A semiclassical series with a proved remainder for a deep well in three dimensions

(a) A particle in three dimensions has H = −∇² + V with V = g²F² and F = r⁵ + r³ + 4r (ħ²/2m = 1). E₀ is its lowest energy. Enclose E₀ for every g > 0.
(b) E₀ is its lowest energy with angular momentum ℓ = 2. The rest is as in (a).
(c) E₀ is its lowest energy with angular momentum ℓ = 3. The rest is as in (a).

Bounds are rounded outwards (lower ones down, upper ones up). Percentage gaps come from the rounded numbers as printed.

(a) The ground state has no node, so work among radial states. Here ∇²ψ = ψ″ + 2ψ′/r, with weight r².

If exp(−∫W) decays, E₀ lies between the extremes of the local energy U = V + div W − W², where div W = W′ + 2W/r. With W = gF + W₁, U = g(div F − 2FW₁) + A, where A = div W₁ − W₁². F grows while the corrections stay bounded, so the decay is assured.

Here div F = 7r⁴ + 5r² + 12, which is 12 where F = 0. W₁ = r(7r² + 5)/(2(r⁴ + r² + 4)) makes the bracket equal to that everywhere, and A = −(35r⁶ + 38r⁴ − 265r² − 120)/(4(r⁴ + r² + 4)²). Now
  (r⁴ + r² + 4)²(A + 1) = r⁸ − 27r⁶/4 − r⁴/2 + 297r²/4 + 46 = r²(r² − 5)²(r² + 13/4) + 7(r² − 1/2)² + 177/4 ≥ 0
  (r⁴ + r² + 4)²(8/3 − A) = 8r⁸/3 + 169r⁶/12 + 67r⁴/2 − 539r²/12 + 38/3 = (r² − 1/2)²(8r⁴/3 + 67r²/4 + 595/12) + 23r²/48 + 13/48 ≥ 0
so 12g − 1 ≤ E₀ ≤ 12g + 8/3.

At three couplings, the last bounds on E₀ and their gap as a share of the energy itself are
g | lower | upper | numerical (uncertified) | gap
1/2 | 5.00 | 8.67 | 8.40 | 44%
2 | 23.0 | 26.7 | 26.2 | 14%
8 | 95.0 | 98.7 | 98.0 | 3.8%

(b) Writing ψ = r²Yf(r), with Y a spherical harmonic, makes f a radial function in 7 dimensions, with ∇²f = f″ + 6f′/r and weight r⁶.

If exp(−∫W) decays, E₀ lies between the extremes of the local energy U = V + div W − W², where div W = W′ + 6W/r.

Here div F = 11r⁴ + 9r² + 28, which is 28 where F = 0. W₁ = r(11r² + 9)/(2(r⁴ + r² + 4)) makes the bracket equal to that everywhere, and A = −(11r⁶ − 10r⁴ − 801r² − 504)/(4(r⁴ + r² + 4)²). Now
  (r⁴ + r² + 4)²(A + 1/8) = r⁸/8 − 5r⁶/2 + 29r⁴/8 + 805r²/4 + 128 = r²(r² − 15)²(r²/8 + 5/4) + 13(r² − 40/13)² + 64/13 ≥ 0
  (r⁴ + r² + 4)²(31/3 − A) = 31r⁸/3 + 281r⁶/12 + 181r⁴/2 − 1411r²/12 + 118/3 = (r² − 1/2)²(31r⁴/3 + 135r²/4 + 362/3) + (r² − 3)² + 31r²/48 + 1/6 ≥ 0
so 28g − 1/8 ≤ E₀ ≤ 28g + 31/3.

At three couplings, the last bounds on E₀ and their gap as a share of the energy itself are
g | lower | upper | numerical (uncertified) | gap
1 | 27.8 | 38.4 | 37.7 | 28%
4 | 111.8 | 122.4 | 121.1 | 8.8%
16 | 447.8 | 458.4 | 456.3 | 2.3%

(c) Writing ψ = r³Yf(r), with Y a spherical harmonic, makes f a radial function in 9 dimensions, with ∇²f = f″ + 8f′/r and weight r⁸.

If exp(−∫W) decays, E₀ lies between the extremes of the local energy U = V + div W − W², where div W = W′ + 8W/r.

Here div F = 13r⁴ + 11r² + 36, which is 36 where F = 0. W₁ = r(13r² + 11)/(2(r⁴ + r² + 4)) makes the bracket equal to that everywhere, and A = (13r⁶ + 58r⁴ + 1177r² + 792)/(4(r⁴ + r² + 4)²). Now
  (r⁴ + r² + 4)²A = 13r⁶/4 + 29r⁴/2 + 1177r²/4 + 198 ≥ 0
  (r⁴ + r² + 4)²(16 − A) = 16r⁸ + 115r⁶/4 + 259r⁴/2 − 665r²/4 + 58 = (r² − 2/3)²(16r⁴ + 279r²/16 + 261/2) + 1567r⁶/48 + 545r⁴/36 ≥ 0
so 36g ≤ E₀ ≤ 36g + 16.

At three couplings, the last bounds on E₀ and their gap as a share of the energy itself are
g | lower | upper | numerical (uncertified) | gap
1 | 36.0 | 52.0 | 51.0 | 31%
4 | 144.0 | 160.0 | 158.4 | 10%
16 | 576.0 | 592.0 | 589.1 | 2.7%